Ra⁶⁸⁺ with a weaker or stronger exclusion principle

Ra⁶⁸⁺ (calcium-like radium) has 20 electrons and a fixed nucleus, with H = Σᵢ(−½∇ᵢ² − 88/rᵢ) + W (continuum, nonrelativistic, atomic units), where W sums 1/rᵢⱼ over 190 pairs. Suppose that the electrons were fermions with g spin states: g = 2 is the real case, and g = 20 has the same lowest energy as bosons. Bound the lowest energy E(g) for g = 1, 2, 4, 6, 8 and 20.

Bounds on energies and on their ratios are rounded outwards (lower ones down, upper ones up). Gaps and percentages come from the printed numbers.

Without W, shell n holds gn² particles at −3872/n²:

g | shell populations | Σ 1/(2n²) | E(g) ≥
1 | 1, 4, 9, 6 | 27/16 | −13068
2 | 2, 8, 10 | 23/9 | −19791
4 | 4, 16 | 4 | −30976
6 | 6, 14 | 19/4 | −36784
8 | 8, 12 | 11/2 | −42592
20 | 20 | 10 | −77440

Smearing the 20 electrons to Gaussians of width s lowers their repulsion, and their difference from a screening charge (charges q shaped like exp(−r²/a²)) has a positive Coulomb energy. Dropping that square gives Onsager's inequality W ≥ Σᵢu(rᵢ) − D, with u(r) = maxₛ[Σq erf(r/√(a² + s²))/r − 1/(√(2π)s)] and D = ΣΣqq′/√(π(a² + a′²)). That leaves independent electrons, whose lowest levels we add up. This holds for every g, with g(2l + 1) places in each level of −½∇² − 88/r + u.

For g = 1, (q, a) = (2.3, 0.03), (8.3, 0.093), (9.3, 0.24) gives D ≤ 1168.26 and, per electron, the lower bounds 1s −3685.10, 2s −822.19, 2p³ −813.44, 3s −329.84, 3p³ −325.13, 3d⁵ −316.05, 4s −173.88, 4p³ −171.48, 4d² −167.07, so E(1) ≥ −10855.55 − 1168.26 ≥ −12024. Hartree–Fock for 1s 2s 2p³ 3s 3p³ 3d⁵ 4s 4p³ 4d² gives E(1) ≤ −11934.

For g = 2, (q, a) = (1.9, 0.017), (6.7, 0.05), (11.3, 0.14) gives D ≤ 1825.19 (the unrounded sum of self-energies near 84.7, 358, 364 and cross terms near 272, 172, 575) and, per electron, the lower bounds 1s² −3589.90, 2s² −777.76, 2p⁶ −761.54, 3s² −312.71, 3p⁶ −305.86, 3d² −294.28, so E(2) ≥ −16353.70 − 1825.19 ≥ −18179. Hartree–Fock for [Ar] 3d² gives E(2) ≤ −17991.

For g = 4, (q, a) = (2.7, 0.013), (6.6, 0.039), (10.6, 0.072) gives D ≤ 3186.46 and, per electron, the lower bounds 1s⁴ −3438.75, 2s⁴ −719.07, 2p¹² −691.14, so E(4) ≥ −24924.96 − 3186.46 ≥ −28112. Hartree–Fock for 1s⁴ 2s⁴ 2p¹² gives E(4) ≤ −27727.

For g = 6, (q, a) = (2, 0.0097), (3.6, 0.019), (9.6, 0.053), (4.8, 0.089) gives D ≤ 3546.39 and, per electron, the lower bounds 1s⁶ −3387.87, 2s⁶ −713.00, 2p⁸ −683.70, so E(6) ≥ −30074.82 − 3546.39 ≥ −33622. Hartree–Fock for 1s⁶ 2s⁶ 2p⁸ gives E(6) ≤ −33149.

For g = 8, (q, a) = (2.6, 0.0092), (4.6, 0.018), (6.2, 0.05), (6.6, 0.081) gives D ≤ 4049.78 and, per electron, the lower bounds 1s⁸ −3330.58, 2s⁸ −705.93, 2p⁴ −675.19, so E(8) ≥ −34992.84 − 4049.78 ≥ −39043. Hartree–Fock for 1s⁸ 2s⁸ 2p⁴ gives E(8) ≤ −38464.

For g = 20, (q, a) = (2.6, 0.007), (10.7, 0.014), (6.7, 0.027) gives D ≤ 9681.05 (the unrounded sum of self-energies near 385, 3262, 663 and cross terms near 2006, 705, 2660) and, per electron, the lower bounds 1s²⁰ −2956.04, so E(20) ≥ −59120.80 − 9681.05 ≥ −68802. Hartree–Fock for 1s²⁰ gives E(20) ≤ −67391. By hand, 20 copies of exp(−ζr) with ζ = 88 − 5 × 19/16 = 82.0625 give −20ζ²/2 ≤ −67342.

Each gap, split by evaluating the steps in the determinant, against its exchange and self-interaction energy X (uncertified):

g | gap | gap/upper bound's size | smearing loss | dropped square | the rest | X | gap/X
1 | 90 | 0.75% | 34 | 55 | 1 | 166 | 0.54
2 | 188 | 1.0% | 84 | 102 | 2 | 209 | 0.90
4 | 385 | 1.4% | 179 | 203 | 3 | 285 | 1.4
6 | 473 | 1.4% | 220 | 250 | 3 | 302 | 1.6
8 | 579 | 1.5% | 264 | 312 | 3 | 320 | 1.8
20 | 1411 | 2.1% | 607 | 796 | 8 | 508 | 2.8

Thomas–Fermi theory would make E proportional to g^(2/3), which ratios of the bounds can test.

g | (g/2)^(2/3) | E(g)/E(2), certified | that scaling is
1 | 0.630 | 0.656 to 0.669 | too small
4 | 1.587 | 1.525 to 1.563 | too large
6 | 2.080 | 1.823 to 1.869 | too large
8 | 2.520 | 2.115 to 2.171 | too large
20 | 4.642 | 3.707 to 3.825 | too large

So the exclusion principle costs Ra⁶⁸⁺ between 49212 and 50811 hartree.